Magnetization steps of spins 1 on a square antiprism

All 8 sites have spin s = 1. H = Σ J Sᵢ·Sⱼ over 16 bonds:
J = 1 on 1–2, 1–4, 1–5, 1–6, 2–3, 2–6, 2–7, 3–4, 3–7, 3–8, 4–5, 4–8, 5–6, 5–8, 6–7, 7–8
Bound the lowest energy E(S) of each total spin. With M the total Sᶻ, which M are provably the ground state's in H − hM?

Bounds on E(S) are rounded outwards (lower ones down, upper ones up). Gaps, steps and percentages come from the printed numbers.

The polarized state has E(8) = 16×1 = 16. A magnon Σ uᵢS⁻ᵢ lowers this by ε if εuᵢ = Σⱼ J sⱼ(uᵢ − uⱼ). Here Σⱼ J sⱼ is 4 on every site, which leads to ε(ε − 4)(ε − 6)²(ε² − 8ε + 14)² = 0. The largest ε is 6 (2-fold). With each spin split into 2s spins 1/2, magnons are bosons whose hard cores and SᶻSᶻ repulsion (J > 0) only raise the energy, so E(8 − k) ≥ 16 − 6k, and ε is the saturation field. A mode with this ε has u = 1 on {1,3} and −1 on {2,4}, and 0 elsewhere.

For S = 2, split H − 2M into solvable pieces and their symmetry images, whose minima add up to a lower bound. S(A) sums the spins on the sites A, and a ⊗ b → c gives the sizes of two spins and of their sum. M′ is a piece's own M:
  0.25 S(1,2,6)² − 0.5M′ is least at spin 0: 0.25×0 − 0.5×0 = 0 [8 images]
  0.5 S(1,3)·S(2,4) − 0.5M′ is least at 2 ⊗ 2 → 0: 0.5×(−6) − 0.5×0 = −3; likewise S(5,7)·S(6,8)
Bonds in several pieces get their full J: 2×0.5 = 1 on 1–2, 1–5 (and bonds equivalent by symmetry). The pieces' fields total 4×0.5 = 2 on every site. Subtract the squares' s(s+1) terms, 12. The sum is −2×3 − 12 = −18, so at M = S, E(S) ≥ −18 + 2S.

A moment bound minimizes ⟨H⟩ requiring only ⟨O†O⟩ ≥ 0 for spin polynomials O of a given degree (at degree 3, scalars and vectors on connected sites), and that S² acts as S(S+1) in the moments used. From degree 2 it also uses two facts about a sector's lowest state: ⟨[H, Sᵢ·Sⱼ×Sₖ]⟩ = 0, and ⟨[O, [H, O]]⟩ ≥ 0 for O = Σ c Sᵢ·Sⱼ. At S = 2 the sizes are 4 (<0.1 s), 42 (<0.1 s) and 237 (0.2 s) moments. Certified bounds on E(S), with the pieces retuned for each S:
S | multiplets | magnons ≥ | pieces ≥ | degree 1 ≥ | degree 2 ≥ | degree 3 ≥ | trial ≤
7 | 7 | 10.000 | 9.500 | 4.999 | 9.729 | 9.999 | 10.000
6 | 28 | 4.000 | 3.000 | −0.251 | 4.224 | 4.425 | 4.439
5 | 76 | −2.000 | −2.500 | −4.751 | −0.511 | −0.311 | −0.142
4 | 154 | −8.000 | −7.000 | −8.501 | −4.469 | −4.283 | −4.215
3 | 238 | −14.000 | −11.000 | −11.501 | −7.646 | −7.481 | −7.287
2 | 280 | −20.000 | −14.000 | −13.751 | −10.038 | −9.885 | −9.806
1 | 232 | −26.000 | −16.000 | −15.251 | −11.643 | −11.489 | −11.317
0 | 91 | −32.000 | −18.000 | −16.001 | −12.430 | −12.303 | −12.296

Relative to the spectrum's width, about 16 + 12.296 = 28.296, the worst gaps to the trial energies are 70% for magnons (at S = 0), 20% for pieces (at S = 0), 18% for degree 1 (at S = 7), 1.3% for degree 2 (at S = 5) and 0.69% for degree 3 (at S = 3).

M = S is lowest wherever its trial energy − hS is below the lower bound − hS′ of every other spin S′. That proves these steps below saturation:
  M = 0 between h = 0 and −11.489 + 12.296 = 0.807
  M = 1 between h = −11.317 + 12.303 = 0.986 and −9.885 + 11.317 = 1.432
  M = 2 between h = −9.806 + 11.489 = 1.683 and −7.481 + 9.806 = 2.325
  M = 3 between h = −7.287 + 9.885 = 2.598 and −4.283 + 7.287 = 3.004
  M = 4 between h = −4.215 + 7.481 = 3.266 and −0.311 + 4.215 = 3.904
  M = 5 between h = −0.142 + 4.283 = 4.141 and 4.425 + 0.142 = 4.567
  M = 6 between h = 4.439 + 0.311 = 4.75 and 10 − 4.439 = 5.561
  M = 7 between h = 10 − 4.425 = 5.575 and 16 − 10 = 6
The widest of these, at 3/4 of the full M, spans 14% of the saturation field.